Ground-state bootstrap of four planar rotors with ferromagnetic coupling

The angles φⱼ have period 2π, and nⱼ = −i ∂/∂φⱼ has no cut-off. H = n₁² + n₂² + 2n₃² + n₄² + V, with
  V = −2 cos φ₁ − 2 cos φ₂ − 2 cos φ₃ − 2 cos φ₄ − cos(φ₁ − φ₄) − cos(φ₂ − φ₄) − cos(φ₃ − φ₄).
Bound the ground energy E₀ on both sides.

Bounds are rounded outwards (lower ones down, upper ones up). Gaps and growth factors come from the printed numbers.

The ground state is invariant under (φ₁, φ₂, φ₃, φ₄) → (−φ₁, −φ₂, −φ₃, −φ₄) and (φ₁, φ₂) → (φ₂, φ₁). For an angle θ, write i[H, θ] = 2κm with [θ, m] = i, and V′ = i[m, V]. The stationarity of m sin tθ is the recursion 2κt⟨m cos tθ m⟩ = ⟨V′ sin tθ⟩ − ½κt³⟨cos tθ⟩. For instance, at t = 1:
  θ = φ₁: κ = 1, m = n₁, V′ = 2 sin φ₁ + sin(φ₁ − φ₄)
    ⟨m cos θ m⟩ = 0.5 − 0.25⟨cos φ₁⟩ + 0.25⟨cos φ₄⟩ − 0.5⟨cos 2φ₁⟩ − 0.25⟨cos(2φ₁ − φ₄)⟩
  θ = φ₁ − φ₄: κ = 2, m = 0.5n₁ − 0.5n₄, V′ = sin φ₁ − sin φ₄ + sin(φ₁ − φ₄) + 0.5 sin(φ₂ − φ₄) + 0.5 sin(φ₃ − φ₄)
    ⟨m cos θ m⟩ = (2 + 2⟨cos φ₁⟩ + 2⟨cos φ₄⟩ − 4⟨cos(φ₁ − φ₄)⟩ + ⟨cos(φ₁ − φ₃)⟩ + ⟨cos(φ₁ − φ₂)⟩ − 2⟨cos(2φ₁ − φ₄)⟩ − 2⟨cos(φ₁ − 2φ₄)⟩ − 2⟨cos(2φ₁ − 2φ₄)⟩ − ⟨cos(φ₁ + φ₂ − 2φ₄)⟩ − ⟨cos(φ₁ + φ₃ − 2φ₄)⟩)/16
  θ = φ₃: κ = 2, m = n₃, V′ = 2 sin φ₃ + sin(φ₃ − φ₄)
    ⟨m cos θ m⟩ = 0.25 − 0.25⟨cos φ₃⟩ + 0.125⟨cos φ₄⟩ − 0.25⟨cos 2φ₃⟩ − 0.125⟨cos(2φ₃ − φ₄)⟩

For a real periodic F, H is the local energy ε = (H exp F)/exp F plus a positive form in the operators ∂ⱼ − ∂ⱼF. Take
  F = 0.9 cos φ₁ + 0.9 cos φ₂ + 0.59 cos φ₃ + 0.92 cos φ₄ + 0.16 cos(φ₁ − φ₄) + 0.16 cos(φ₂ − φ₄) + 0.15 cos(φ₃ − φ₄)
  ∂₁F = −0.9 sin φ₁ − 0.16 sin(φ₁ − φ₄)
  ∂₂F = −0.9 sin φ₂ − 0.16 sin(φ₂ − φ₄)
  ∂₃F = −0.59 sin φ₃ − 0.15 sin(φ₃ − φ₄)
  ∂₄F = −0.92 sin φ₄ + 0.16 sin(φ₁ − φ₄) + 0.16 sin(φ₂ − φ₄) + 0.15 sin(φ₃ − φ₄)
  ε = −1.66625 − 1.2472 cos φ₁ − 1.2472 cos φ₂ − 0.958 cos φ₃ − 1.545 cos φ₄ + 0.405 cos 2φ₁ − 0.68 cos(φ₁ − φ₄) − 0.024 cos(φ₁ − φ₃) − 0.0256 cos(φ₁ − φ₂) + 0.405 cos 2φ₂ − 0.68 cos(φ₂ − φ₄) − 0.024 cos(φ₂ − φ₃) + 0.3481 cos 2φ₃ − 0.55 cos(φ₃ − φ₄) + 0.4232 cos 2φ₄ + 0.144 cos(2φ₁ − φ₄) + 0.1472 cos(φ₁ − 2φ₄) + 0.144 cos(2φ₂ − φ₄) + 0.1472 cos(φ₂ − 2φ₄) + 0.177 cos(2φ₃ − φ₄) + 0.138 cos(φ₃ − 2φ₄) + 0.0256 cos(2φ₁ − 2φ₄) + 0.0256 cos(φ₁ + φ₂ − 2φ₄) + 0.024 cos(φ₁ + φ₃ − 2φ₄) + 0.0256 cos(2φ₂ − 2φ₄) + 0.024 cos(φ₂ + φ₃ − 2φ₄) + 0.03375 cos(2φ₃ − 2φ₄)
A sum of squares proves ε ≥ −6.42, so E₀ ≥ −6.42.

At level L, an operator O combines products of up to L of V's exponentials, and of up to L − 1 with one nⱼ. Every state has ⟨O†O⟩ ≥ 0, and the ground state is stationary and has ⟨O†[H, O]⟩ ≥ 0 too. The least and greatest ⟨H⟩ that they allow bound E₀, by exactly checked semidefinite duals. The gap is from the lower bound to the best trial energy, relative to the zero-point energy, E₀ − min V ≈ 5.24.

L | operators | lower, from ⟨O†O⟩ alone | lower | upper | gap | seconds
1 | 19 | −6.32 | −6.20 | none | 0.084 | 0.2
2 | 143 | −5.808 | −5.7673 | −4.53 | 0.0014 | 99

Trial states give E₀ ≤ −5.705 (a product state) and E₀ ≤ −5.7598 (all |nⱼ| ≤ 6). With constraints left out at level 2:

restriction | lower | distance from the best trial energy grows by
no product of two exponentials | −5.825 | ×8.7
no new operator uses φ₁ or φ₂ | −5.787 | ×3.6
no new operator uses φ₁ − φ₄ or φ₂ − φ₄ | −5.7697 | ×1.3

The constraints bound other means too. The last two columns are uncertified.

mean of | certified at level 2, with ⟨H⟩ ≤ the trial energy | an optimum of ⟨O†O⟩ ≥ 0 at level 1 | product state
cos(φ₁ − φ₄) | [0.6766, 0.6835] | 0.69 | 0.65
cos(φ₃ − φ₄) | [0.587, 0.616] | 0.62 | 0.57

Second-order perturbation theory gives −7.67, which is provably too low. The harmonic approximation min V + ½Σω, with min V ≈ −11 and ω ≈ 2.07, 2.45, 3.06, 3.79, gives −5.315, which is provably too high.